Particular solutions in a convex quadrilateral

The vertices are A(0, 0), B(6, 0), C(4, 2) and D(1, 1), anticlockwise. Enclose the lowest eigenvalues of the continuum −∇² with hard walls.

Bounds are rounded outwards (lower ones down, upper ones up), and the relative error ε is rounded up.

In polar coordinates about a corner, with θ = 0 on the next side and continuous across the polygon, write [ν] = J_ν(2.07r) sin νθ. If ν is a multiple of 180°/angle, this vanishes on both adjacent sides. The sum u of the terms below solves −∇²u = 2.07²u exactly, and is fitted to be small on the walls. Every fit starts from an accurate finite-element estimate of the level.

corner | angle | terms | r, θ at (3.4, 0.8) | value there
A | 45° | 0.01[4] | 3.493, 13.2° | 0.0008
B | 45° | 0.01[4] | 2.720, 27.9° | 0.0036
C | 116.57° | 1.85[1.544] + 0.49[3.088] + 0.62[4.633] + 0.01[6.177] | 1.342, 45.0° | 0.9495
D | 153.43° | 0.17[1.173] − 0.17[2.346] − 0.05[3.519] − 0.22[4.693] − 0.06[5.866] | 2.408, 130.2° | 0.0416

side | u at its midpoint, corner by corner | proved bound on its size along the side
AB | 0.006 − 0.009 = −0.003 | 0.021
BC | −0.0008 − 0.0013 = −0.0021 | 0.0063
CD | 0.0029 − 0.0008 = 0.0021 | 0.0027
DA | 0.00029 + 0.00005 = 0.00034 | 0.0020

On the disc of radius 0.8 about (3.4, 0.8), the angular mean of u is 0.996 J₀(2.07r), whose square integrates to 0.996²π×0.8²(J₀² + J₁²), with J₀ = 0.423 and J₁ = 0.575 at the rim. So ‖u‖ ≥ 1.00. Then ε = (wall maximum)√area/‖u‖ ≤ 0.021√7/1.00 ≤ 0.056, and Moler–Payne puts a level between 2.07²/(1 ± ε), in [4.05, 4.54]. It is λ₁, since finite elements prove λ₂ ≥ 6.92. Longer sums, with the wavenumber refitted, give:

terms | relative error ε | lower | upper | time
16 | 0.020 | 4.22 | 4.40 | 0.1 s
24 | 0.00066 | 4.3066 | 4.3124 | 0.2 s
32 | 6.9×10⁻⁵ | 4.30923 | 4.30983 | 0.2 s
40 | 4.0×10⁻⁵ | 4.30935 | 4.30971 | 0.3 s
48 | 1.8×10⁻⁶ | 4.309520 | 4.309537 | 0.3 s

With one corner left out and all 32 terms placed at the others, ε is 0.021 without C (ν = 1.544), 0.0050 without D (ν = 1.173), 5.6×10⁻⁵ without A (ν = 4) and 5.0×10⁻⁵ without B (ν = 4).

Higher levels are enclosed in the same way, and numbered by finite-element bounds on their neighbours.

level | the one before ≤ | the next ≥ | ε, 48 terms | enclosure
2 | 4.31 | 9.78 | 1.4×10⁻⁵ | 6.95141 to 6.95162
3 | 6.96 | 12.5 | 1.1×10⁻⁵ | 9.84215 to 9.84238
4 | 9.85 | 14.4 | 1.7×10⁻⁵ | 12.64211 to 12.64255